Finite-size gap criteria for a 6-state chain with a matrix-product ground state

On an infinite chain with the states |0⟩, |1⟩, |2⟩, |3⟩, |4⟩, |5⟩, Ω has amplitudes ⋯A(s₁)A(s₂)⋯, where
A(0) = [[0,0,0], [1,0,0], [0,−1,0]]
A(1) = [[1,0,0], [0,1,0], [0,0,0]]
A(2) = [[0,1,0], [0,0,0], [0,0,0]]
A(3) = [[0,1,0], [0,0,1], [0,0,0]]
A(4) = [[0,0,0], [0,1,0], [0,0,0]]
A(5) = [[0,0,0], [0,0,0], [1,0,0]]
In H = Σhᵢ, each h projects 2 adjacent sites on the kernel of their density matrix in Ω. Bound the bulk gap Δ.

All bounds are rounded outwards (lower ones down, upper ones up). The percentage width comes from the printed bounds, as does the percentage after “at least”, which is rounded down.

The entries of A(s₁)A(s₂) give the 2-site states that occur in Ω:
(1,1): |11⟩ + |20⟩ + |30⟩
(1,2): |12⟩ + |13⟩ + |21⟩ + |24⟩ + |31⟩ + |34⟩
(1,3): |23⟩ + |33⟩
(2,1): |01⟩ + |10⟩ + |35⟩ + |40⟩
(2,2): |02⟩ + |03⟩ + |11⟩ + |14⟩ − |30⟩ + |41⟩ + |44⟩
(2,3): |13⟩ + |43⟩
(3,1): −|00⟩ + |51⟩
(3,2): −|01⟩ − |04⟩ + |52⟩ + |53⟩
(3,3): −|03⟩
They span 9 of 36 dimensions. Products of length 2 span all 3×3 matrices and 3 sites have exactly 9 zero-energy states. So on any longer stretch those differ only by their end indices, and Ω is the infinite chain's only one. The range of h is the orthogonal complement, spanned by these orthogonal vectors (squared norms in brackets):
φ₁ = |05⟩ (1); φ₂ = |15⟩ (1); φ₃ = |22⟩ (1); φ₄ = |25⟩ (1); φ₅ = |32⟩ (1); φ₆ = |42⟩ (1); φ₇ = |45⟩ (1); φ₈ = |50⟩ (1); φ₉ = |54⟩ (1); φ₁₀ = |55⟩ (1)
φ₁₁ = |00⟩ + |51⟩ (2)
φ₁₂ = |04⟩ + |52⟩ (2); φ₁₃ = |10⟩ − |35⟩ (2); φ₁₄ = |01⟩ − |40⟩ + |53⟩ (3); φ₁₅ = |04⟩ − |10⟩ − |35⟩ + 2|40⟩ − |52⟩ + 2|53⟩ (12); φ₁₆ = 4|01⟩ − 3|04⟩ − 3|10⟩ − 3|35⟩ + 2|40⟩ + 3|52⟩ − 2|53⟩ (60)
φ₁₇ = |02⟩ − |14⟩ (2); φ₁₈ = |41⟩ − |44⟩ (2); φ₁₉ = |02⟩ − |11⟩ + |14⟩ + |30⟩ (4); φ₂₀ = |11⟩ − 2|20⟩ + |30⟩ (6); φ₂₁ = |02⟩ + |11⟩ + |14⟩ − |30⟩ − 2|41⟩ − 2|44⟩ (12)
φ₂₂ = |12⟩ − |21⟩ (2); φ₂₃ = |24⟩ − |31⟩ (2); φ₂₄ = |13⟩ − |34⟩ − |43⟩ (3); φ₂₅ = |12⟩ + |21⟩ − |24⟩ − |31⟩ (4); φ₂₆ = 3|12⟩ − 4|13⟩ + 3|21⟩ + 3|24⟩ + 3|31⟩ − 8|34⟩ + 4|43⟩ (132)
φ₂₇ = |23⟩ − |33⟩ (2)

H² is H plus anticommutators, and only those of overlapping terms can be negative. Projectors obey {h₁,h₂} ≥ −c(h₁ + h₂), where c² is the largest eigenvalue x < 1 of h₁h₂. Its distinct blocks with such an x above 0, with the inner products of the unnormalized vectors:
On the 15 states connected to |000⟩ h₁ and h₂ have ranks 12 and 12; (x − 1)⁹(900x² − 409x + 16) = 0; x = 0.411
On the 19 states connected to |001⟩ h₁ and h₂ have ranks 14 and 13; (x − 1)⁹(16200x⁴ − 14328x³ + 3759x² − 263x + 1) = 0; x = 0.441
On the 39 states connected to |002⟩ h₁ and h₂ have ranks 28 and 28; x = 0.737
On the 42 states connected to |012⟩ h₁ and h₂ have ranks 29 and 29; x = 0.700
On the 35 states connected to |022⟩ h₁ and h₂ have ranks 25 and 24; x = 0.829
On the 23 states connected to |122⟩ h₁ and h₂ have ranks 17 and 17; (121x − 52)(11x − 5)(x − 1)¹² = 0; x = 5/11
φ₃|3⟩, φ₅|3⟩, φ₂₇|3⟩ against |2⟩φ₂₇, |3⟩φ₂₇: [[1,0], [0,1], [−1,1]]; (2x − 1)(x − 1) = 0; x = 1/2
So c ≤ 0.911: H² ≥ (1 − 2c)H has coefficient −0.822 and fails.

Finite-size criteria. Let εₘ be the least nonzero level of m consecutive terms. Here ε₃ ≥ 0.1277, so for weights wⱼ the translates of (Σwⱼhⱼ)² sum to at least ε₃(Σwⱼ)²H/3, by Cauchy–Schwarz. That sum counts the products of terms n apart with weight qₙ = Σwⱼwⱼ₊ₙ. Compared with q₁H², it lacks only products of commuting terms, which are ≥ 0, and h² = h bounds its excess.
Knabe's flat weights: w = (1, 1, 1), q = (3, 2, 1), so 2H² + H ≥ (3²/3)·0.1277H, which is empty unless ε₃ > 1/3.
Gosset and Mozgunov's j(m + 1 − j): w = (3, 4, 3), q = (34, 24, 9), so 24H² + 10H ≥ (10²/3)·0.1277H, which is empty unless ε₃ > 3/10.

The transfer map E(X) = ΣA(s)XA(s)ᵀ is [[1,2,0], [1,2,1], [1,1,0]] on X₁₁,X₂₂,X₃₃, [[1,1], [−1,0]] on X₁₂,X₂₃ (likewise transposed) and 0 on X₁₃ (likewise transposed). From x²(x² − x + 1)²(x³ − 3x² − x − 1) = 0 its top eigenvalue is λ = 3.383, with left eigenvector L = diag(1, 1.839, 0.5437) and right R = diag(1, 1.191, 0.6478). The next in modulus is 1.00e^(±0.33πi), so the correlation length is 0.821.

Upper bound. Superpose, with phases zˣ = e^(ikx), the states in which site x has B in place of A, where B(0) = 0, B(1) = e₂₁, B(2) = e₂₂, B(3) = 2e₂₂, B(4) = 0, B(5) = 0 in matrix units eᵢⱼ. A term of H feels only the copies with B under it, and each φ with N ≠ 0 contributes (from unrounded λ, L and R, here and below):
φ | N = ⟨φ|BA + zAB⟩ | tr(N†LNR)/‖φ‖²
φ₃ | ze₁₂ | 1.1915
φ₅ | ze₁₂ | 1.1915
φ₆ | ze₂₂ | 2.1915
φ₁₄ | −ze₃₁ | 0.18123
φ₁₆ | −4ze₃₁ | 0.14498
φ₁₇ | −ze₃₂ | 0.32390
φ₁₈ | ze₂₁ | 0.91964
φ₁₉ | (1−z)e₂₁ − ze₃₂ | 1.0816 − 0.91964 cos k
φ₂₀ | (1+z)e₂₁ | 0.61310 + 0.61310 cos k
φ₂₁ | (−1−z)e₂₁ − ze₃₂ | 0.36053 + 0.30655 cos k
φ₂₂ | −ze₁₁ + ze₂₂ | 1.5957
φ₂₃ | −ze₁₁ − e₂₂ | 1.5957
φ₂₄ | −e₂₂ | 0.73050
φ₂₅ | (−1+z)e₂₂ | 1.0957 − 1.0957 cos k
φ₂₆ | 6ze₁₁ + (−5+3z)e₂₂ | 0.83720 − 0.49807 cos k
φ₂₇ | −e₂₃ | 0.59574
The sum 14.650 − 1.5938 cos k, over λ²tr(LR) = 40.556, is the energy per site: 0.3416 at k = π/3. Copies 0,1,2,3 sites apart overlap by 1.07, 0.207, −0.0613, −0.0363, and the Fourier sum of all overlaps is the squared norm per site, 1.418. So Δ ≤ 0.241. The single mode Σₓe^(ikx)(Oₓ − ⟨O⟩)Ω with O = |3⟩⟨4| and k = π/2 gives 0.495. Optimizing B on 1, 2 sites (45, 270 parameters, 0.2 s) gives Δ ≤ 0.232, 0.228 at k = 13π/48.

The lower bounds from each length follow, but no length makes a finite-size criterion positive. A semidefinite program also finds a γ for which H² − γH splits into positive m-term pieces and positive distant products, so Δ ≥ γ.
m | largest matrix | εₘ ≥ | unknowns in the program | γ | seconds
2 | 42 | 0.0892 | 57 | fails (≈ −0.057) | 0.09
3 | 227 | 0.1277 | 2661 | 0.208 | 9

So 0.208 ≤ Δ ≤ 0.228, a width of 8.8% of the upper bound. The level ε₃ ≤ 0.1278, with 5, 51, 44% of its energy on successive terms, lies at least 38% below Δ: the ends put it inside the bulk gap.

Multiplying A(3) by t and rebuilding h gives these brackets, from γ on 2 terms and B on 1 site:
t | correlation length | Δ
1/3 | 0.881 | 0.0757 to 0.148
1/2 | 0.577 | 0.0451 to 0.169
1 | 0.821 | 0 to 0.232
2 | 1.09 | 0 to 0.0997
3 | 1.37 | 0 to 0.0540